Conserved strings in the cluster model in a field on the complete bipartite graph of 2 + 3 sites

Each site has a spin ½ with Pauli matrices X, Y, Z, and a string is a product of these. Find the lowest eigenvalue E₀, and the next, of
  (a) H = −X₁Z₃Z₄Z₅ − X₂Z₃Z₄Z₅ − Z₁Z₂X₃ − Z₁Z₂X₄ − Z₁Z₂X₅ − X₁ − X₂ − 2X₃ − 2X₄ − 2X₅
  (b) H = −2X₁Z₃Z₄Z₅ − 2X₂Z₃Z₄Z₅ − 2Z₁Z₂X₃ − 2Z₁Z₂X₄ − 2Z₁Z₂X₅ − X₁ − X₂ − 2X₃ − 2X₄ − 2X₅

Lower bounds are rounded down. Percentages come from the rounded numbers as printed.

(a) A sum Σ aP of mutually anticommuting strings squares to Σ a², so it is at least −√(Σ a²). Splitting the terms into such groups,
  −X₁ − Z₁Z₂X₃ ≥ −√(1 + 1) = −√2
  −X₂ − Z₁Z₂X₄ ≥ −√(1 + 1) = −√2
  −2X₄ − X₂Z₃Z₄Z₅ ≥ −√(4 + 1) = −√5
  −2X₅ − X₁Z₃Z₄Z₅ ≥ −√(4 + 1) = −√5
  −2X₃ − Z₁Z₂X₅ ≥ −3 (term by term)
and E₀ ≥ −3 − 2√2 − 2√5 ≥ −10.3006.

The independent strings q₁ = X₁X₂, q₂ = X₃X₄ and q₃ = X₃X₅ commute with each other and with every term, so each can be set to ±1. Since X₂Z₃Z₄Z₅ = q₁·X₁Z₃Z₄Z₅, Z₁Z₂X₄ = q₂·Z₁Z₂X₃, Z₁Z₂X₅ = q₃·Z₁Z₂X₃, X₂ = q₁·X₁, X₄ = q₂·X₃, X₅ = q₃·X₃,
  H = (−1 − q₁)X₁Z₃Z₄Z₅ + (−2 − 2q₂ − 2q₃)X₃ + (−1 − q₂ − q₃)Z₁Z₂X₃ + (−1 − q₁)X₁.
Here X₁Z₃Z₄Z₅ and X₃ anticommute, and Z₁Z₂X₃ and X₁ anticommute, while the two groups commute. In a sector both groups and their product are traceless, so each gives a square root with either sign.

Each row is a sector. Its lowest level is the constant, if any, minus the length of each vector of coefficients.
q₁ q₂ q₃ | coefficients of X₁Z₃Z₄Z₅, X₃ | coefficients of Z₁Z₂X₃, X₁ | lowest level
+ + + | (−2, −6) | (−3, −2) | −2√10 − √13 ≈ −9.930
+ + − | (−2, −2) | (−1, −2) | −2√2 − √5 ≈ −5.064
+ − + | (−2, −2) | (−1, −2) | −2√2 − √5 ≈ −5.064
+ − − | (−2, 2) | (1, −2) | −2√2 − √5 ≈ −5.064
− + + | (0, −6) | (−3, 0) | −9
− + − | (0, −2) | (−1, 0) | −3
− − + | (0, −2) | (−1, 0) | −3
− − − | (0, 2) | (1, 0) | −3

Each choice of the q's and of the roots' signs holds one state. So E₀ = −2√10 − √13 ≈ −9.9301, with one state. The next level is −9, and the gap is −9 + 2√10 + √13 ≈ 0.9301. The first bound was 3.7% too low.

(b) Grouping the terms,
  −X₁ − 2Z₁Z₂X₃ ≥ −√(1 + 4) = −√5
  −X₂ − 2Z₁Z₂X₄ ≥ −√(1 + 4) = −√5
  −2X₃ − 2X₁Z₃Z₄Z₅ ≥ −√(4 + 4) = −2√2
  −2X₅ − 2X₂Z₃Z₄Z₅ ≥ −√(4 + 4) = −2√2
  −2X₄ − 2Z₁Z₂X₅ ≥ −4 (term by term)
and E₀ ≥ −4 − 4√2 − 2√5 ≥ −14.1290.

As before,
  H = (−2 − 2q₁)X₁Z₃Z₄Z₅ + (−2 − 2q₂ − 2q₃)X₃ + (−2 − 2q₂ − 2q₃)Z₁Z₂X₃ + (−1 − q₁)X₁.

q₁ q₂ q₃ | coefficients of X₁Z₃Z₄Z₅, X₃ | coefficients of Z₁Z₂X₃, X₁ | lowest level
+ + + | (−4, −6) | (−6, −2) | −2√10 − 2√13 ≈ −13.536
+ + − | (−4, −2) | (−2, −2) | −2√2 − 2√5 ≈ −7.301
+ − + | (−4, −2) | (−2, −2) | −2√2 − 2√5 ≈ −7.301
+ − − | (−4, 2) | (2, −2) | −2√2 − 2√5 ≈ −7.301
− + + | (0, −6) | (−6, 0) | −12
− + − | (0, −2) | (−2, 0) | −4
− − + | (0, −2) | (−2, 0) | −4
− − − | (0, 2) | (2, 0) | −4

Each choice of the q's and of the roots' signs holds one state. So E₀ = −2√10 − 2√13 ≈ −13.5357, with one state. The next level is −12, and the gap is −12 + 2√10 + 2√13 ≈ 1.5357. The first bound was 4.4% too low.